Sums of squares for the gap of a qutrit chain with a matrix-product ground state

On an infinite chain with the states |0⟩, |1⟩, |2⟩, Ω has amplitudes ⋯A(s₁)A(s₂)⋯, where
A(0) = [[0,0,1], [0,0,1], [0,0,0]]
A(1) = [[1,0,−1], [0,0,0], [0,0,0]]
A(2) = [[0,0,0], [0,0,0], [1,1,1]]
In H = Σhᵢ, each h projects 3 adjacent sites on the kernel of their density matrix in Ω. Bound the bulk gap Δ.

All bounds are rounded outwards (lower ones down, upper ones up). The percentage width comes from the printed bounds, as does the percentage after “at least”, which is rounded down.

The entries of A(s₁)A(s₂)A(s₃) give the 3-site states that occur in Ω:
(1,1): |021⟩ + |022⟩ + |102⟩ + |111⟩ − |112⟩ − |121⟩ − |122⟩
(1,2): |022⟩ + |102⟩ − |112⟩ − |122⟩
(1,3): 2|020⟩ − |021⟩ + |022⟩ + |102⟩ + |110⟩ − |111⟩ − |112⟩ − 2|120⟩ + |121⟩ − |122⟩
(2,1): |021⟩ + |022⟩
(2,2): |022⟩
(2,3): 2|020⟩ − |021⟩ + |022⟩
(3,1): 2|202⟩ + |211⟩ − |212⟩ + |221⟩ + |222⟩
(3,2): 2|202⟩ − |212⟩ + |222⟩
(3,3): 2|202⟩ + |210⟩ − |211⟩ − |212⟩ + 2|220⟩ − |221⟩ + |222⟩
They span 9 of 27 dimensions. Products of length 3 span all 3×3 matrices and 4 sites have exactly 9 zero-energy states. So on any longer stretch those differ only by their end indices, and Ω is the infinite chain's only one. The range of h, split into the parts P that it does not mix, is the orthogonal complement, spanned by these orthogonal vectors (squared norms in brackets):
P₁: φ₁ = |000⟩ (1); φ₂ = |001⟩ (1); φ₃ = |002⟩ (1); φ₄ = |010⟩ (1); φ₅ = |011⟩ (1); φ₆ = |012⟩ (1); φ₇ = |100⟩ (1); φ₈ = |101⟩ (1); φ₉ = |200⟩ (1); φ₁₀ = |201⟩ (1)
P₂: φ₁₁ = |102⟩ + |112⟩ (2); φ₁₂ = |102⟩ − |112⟩ + 2|122⟩ (6)
P₃: φ₁₃ = 2|110⟩ + |120⟩ (5)
P₄: φ₁₄ = |111⟩ + |121⟩ (2)
P₅: φ₁₅ = |212⟩ + |222⟩ (2); φ₁₆ = |202⟩ + |212⟩ − |222⟩ (3)
P₆: φ₁₇ = 2|210⟩ − |220⟩ (5)
P₇: φ₁₈ = |211⟩ − |221⟩ (2)

The transfer map E(X) = ΣA(s)XA(s)ᵀ is [[1,0,−1,0,0,0,−1,0,2], [0,0,0,0,0,0,0,0,1], [0,0,0,0,0,0,0,0,0], [0,0,0,0,0,0,0,0,1], [0,0,0,0,0,0,0,0,1], [0,0,0,0,0,0,0,0,0], [0,0,0,0,0,0,0,0,0], [0,0,0,0,0,0,0,0,0], [1,1,1,1,1,1,1,1,1]] on X₁₁,X₁₂,X₁₃,X₂₁,X₂₂,X₂₃,X₃₁,X₃₂,X₃₃. From x⁶(x − 3)(x² + x − 1) = 0 its top eigenvalue is λ = 3, with left eigenvector L = [[3,2,1], [2,2,2], [1,2,6]] and right R = [[3,1,0], [1,1,0], [0,0,3]]. The next in modulus is −1.62, so the correlation length is 1.62.

Upper bound. Superpose, with phases zˣ = e^(ikx), the states in which site x has B in place of A, where B(0) = 3e₁₃ + 4e₂₃, B(1) = −e₁₃, B(2) = e₂₃ − e₃₁ in matrix units eᵢⱼ. A term of H feels only the copies with B under it, and each φ with N ≠ 0 contributes:
φ | N = ⟨φ|BAA + zABA + z²AAB⟩ | tr(N†LNR)/‖φ‖²
φ₁₁ | 2ze₁₁ + 2ze₁₂ + 2ze₁₃ | 54
φ₁₂ | (−2+4z)e₁₁ + (−2+4z)e₁₂ + (−2+4z−2z²)e₁₃ | 96 − 96 cos k + 12 cos 2k
φ₁₃ | (−2+z−z²)e₁₃ | 54/5 − (54/5) cos k + (36/5) cos 2k
φ₁₄ | (−1+z)e₁₁ + (1−z)e₁₃ | 18 − 18 cos k
φ₁₅ | e₂₁ + e₂₂ + e₂₃ + e₃₁ + e₃₂ + (1+z²)e₃₃ | 63 + 24 cos 2k
φ₁₆ | −e₂₁ − e₂₂ − e₂₃ + 5ze₃₁ + 5ze₃₂ + (5z−z²)e₃₃ | 462 − 120 cos k + 4 cos 2k
φ₁₇ | −2e₂₃ + (−2+z−z²)e₃₃ | 36 − (132/5) cos k + (96/5) cos 2k
φ₁₈ | −e₂₁ + e₂₃ + (−1+z)e₃₁ + (1−z)e₃₃ | 54 − 48 cos k
The sum 3969/5 − (1596/5) cos k + (332/5) cos 2k, over λ³tr(LR) = 891, is the energy per site: 5897/4455 at k = π. Less their component 28/33 along Ω, copies 0,1,2,3 sites apart overlap by 2.86, −202/121, 128/121, −0.540, and the Fourier sum of all overlaps is the squared norm per site, 1762/165. So Δ ≤ 0.124. The single mode Σₓe^(ikx)(Oₓ − ⟨O⟩)Ω with O = |2⟩⟨2| and k = π gives 31/189. Optimizing B on 1, 2, 3, 4 sites (18, 54, 162, 486 parameters, 2 s) gives Δ ≤ 0.1181, 0.11778, 0.11774, 0.11774 at k = π.

A short certificate, checked exactly, is M = 0.25{h₁,h₂} + 0.5{h₂,h₃} + 0.25{h₃,h₄} + 0.6{h₁,h₃} + 0.4{h₂,h₄} + {h₁,h₄} + ΣᵢΣ_P aᵢ(P) Pᵢ ≥ 0, where h = ΣP:
P | a₁, a₂, a₃, a₄ | 1 − Σa
P₁ | 0.5, 0, 0, 0.43 | 0.07
P₂ | 0.1, 0.25, 0.35, 0.23 | 0.07
P₃ | 0.1, 0.4, 0.3, 0.13 | 0.07
P₄ | 0.05, 0.2, 0.45, 0.23 | 0.07
P₅ | 0.13, 0.4, 0.35, 0.05 | 0.07
P₆ | 0.1, 0.4, 0.4, 0.03 | 0.07
P₇ | 0.05, 0.35, 0.5, 0.03 | 0.07
The anticommutators have total weight 1 at each distance up to 3, as in H², and farther terms commute and have products ≥ 0. So the translates of M add up to at most H² − 0.07H, and Δ ≥ 0.07.

Lower bounds. Let εₘ be the least nonzero level of m consecutive terms with open ends. Terms more than 2 apart commute, so their products are ≥ 0, and ‖h‖ ≤ 1. Squaring the block and adding its translates, as Knabe did, then gives Δ ≥ (mεₘ − 2²)/(m − 2), which no length below makes positive. More flexibly, a semidefinite program makes Σᵢⱼhᵢhⱼ/(m − |i − j|) − γΣhᵢ/m + Y⊗1 − 1⊗Y ≥ 0 on the block, where Y acts on the excited states of m − 1 terms, within each class of strings that they connect. Over all translates Y cancels and only distant products are missing, so H² ≥ γH and Δ ≥ γ.
m | largest matrix | εₘ ≥ | unknowns in Y | γ | seconds
3 | 17 | 0.2344 | 136 | 0.0820 | 0.3
4 | 41 | 0.1924 | 838 | 0.1157 | 1
5 | 99 | 0.1773 | 5014 | 0.11697 | 30
6 | 239 | 0.1618 | – | not run | 0.6

What mattered at m = 4. Each version of that inequality is limited by a worst block state (uncertified), whose products at distance 0, 1, … add up to about the best γ, in units of its energy. With Y = 0 it has 18, 31, 32, 19% of its energy on successive terms, whereas Y forces equal shares.
version | % of its energy in the leading parts of h | products by distance | γ
Y = 0 | P₅: 64, P₂: 23, P₆: 4, P₇: 4, the rest: 5 | 1.000, −1.109, 0.055, 0.001 | none
no products beyond distance 2 | P₅: 58, P₂: 25, P₆: 5, P₇: 4, the rest: 8 | 1.000, −0.932, 0.046 | 0.1137
full | P₅: 58, P₂: 25, P₆: 5, P₇: 4, the rest: 8 | 1.000, −0.932, 0.047, 0.001 | 0.1157
The best trial state puts ≈0, 25, 4, 4, 57, 5, 5% of its energy in P₁, P₂, P₃, P₄, P₅, P₆, P₇.

So 0.11697 ≤ Δ ≤ 0.11774, a width of 0.65% of the upper bound. The level ε₆ exceeds Δ by at least 37%. A ring of 9 sites has gap 0.152 (uncertified), but these bounds are for the infinite chain.